Three proposed lower bounds for 5 electrons (4 up, 1 down) in a 3D trap

In the 3D continuum and in oscillator units, 5 electrons (4 up, 1 down) have H = Σ (pᵢ² + rᵢ²)/2 + Σ 3/rᵢⱼ, with ten pairs. E is the lowest energy.
Test these claims.
(a) The oscillator shells give at least 21/2, and by convexity the classical potential energy is at least 45/15^(1/3), so E ≥ 21/2 + 45/15^(1/3).
(b) Use 1/r ≥ 3/(2·2.9) − r²/(2·2.9³) and Σ rᵢⱼ² ≤ 5Σ rᵢ², then fill the softened oscillator: E ≥ (21/2)·√(1 − 15/2.9³) + 45/2.9.
(c) Use 1/r ≥ 3/(2·2.9) − r²/(2·2.9³). An antisymmetric state of 5 fermions needs 5 quanta, so E ≥ 3/2 + 11·√(1 − 15/2.9³) + 45/2.9.

Final and intermediate bounds are rounded outwards (lower ones down, upper ones up) unless marked otherwise, with their coefficients rounded in the safe direction. Gaps come from the printed bounds.

1. A determinant. Fill the unit oscillator's orbitals, labelled by Cartesian quanta: (0,0,0) (1,0,0) (0,1,0) (0,0,1) for spin up; (0,0,0) for spin down. The pair distribution follows from the form factors ⟨a|e^(ik·r)|b⟩, quoted without e^(−x/2), where x = k²/2. Each mode contributes the Laguerre polynomial Lₙ(y) on the diagonal, and the squared modulus (m!/n!)y^(n−m)[Lₘ^(n−m)(y)]² between m < n quanta, with y half the square of that component of k. The squared form factors between different orbitals average to x/3 for (0,0,0)(1,0,0), (0,0,0)(0,1,0), (0,0,0)(0,0,1); x²/15 for (1,0,0)(0,1,0), (1,0,0)(0,0,1), (0,1,0)(0,0,1).
Averaged over directions, the square of the diagonal form factors' sum is 25 − 10x + x².
Exchange removes the sum of all squared moduli, 4 + x² (spin up) and 1 (spin down).
Halving the rest, Σ⟨e^(ik·rᵢⱼ)⟩ = (10 − 5x)e^(−x). By Fourier transformation, xʲe^(−x) adds to ⟨rˢ⟩ the Gaussian's value times (−s/2)(1 − s/2)…(j − 1 − s/2).
In Σ⟨1/rᵢⱼ⟩ the powers of x count as 1, 1/2 times √(2/π), which gives (10 − 5/2)·√(2/π) ≤ 5.9842.
No particle can lose a quantum, so the centre of mass is in its ground state, and the relative motion has the oscillator energy 3 + 6 = 9, half of it kinetic.

2. The upper bound. Stretching only the relative coordinates by t gives ⟨H⟩ ≤ 3/2 + 9/(2t²) + 9t²/2 + 17.953/t. At t = 1.4, E ≤ 25.44.

3. A bound that holds. 1/r is convex in r², so 1/r ≥ 3/(2d) − r²/(2d³) for any d > 0, which leaves a solvable oscillator. The sum of rᵢⱼ² is the particle number times the sum of squared distances from the centre of mass, so only the relative modes soften, to a frequency Ω. Here Ω² = 1 − 15/d³ and the constant is 45/d. Filling shells, the relative modes give at least 9Ω. At and near the optimized d:
d = 2.5: Ω = √(1 − 15/2.5³) = 0.2 and E ≥ 3/2 + 9·0.2 + 45/2.5 = 21.3
d = 2.8: Ω = √(1 − 15/2.8³) ≥ 0.5627 and E ≥ 3/2 + 9·0.5627 + 45/2.8 ≥ 22.63
d = 3.5: Ω = √(1 − 15/3.5³) ≥ 0.8063 and E ≥ 3/2 + 9·0.8063 + 45/3.5 ≥ 21.61

4. The claims.
(a) comes to 28.74 (rounded down), and is false: the trial state lies at least 3.3 below it. Both numbers use the whole trap.
(b) comes to 22.03 (rounded down), and is sound. It softens the centre of mass too, which step 3 avoids.
(c) comes to about 23.84, which the bounds here don't decide. The argument fails. The spatial function is antisymmetric only within the 4 up and the 1 down, which needs three quanta.

Result: 22.63 ≤ E ≤ 25.44. Relative to the trial energy's rise above the free level, 25.44 − 21/2 = 14.94, the gaps are 18.8% (tangent) and 22.8% (claim (b)).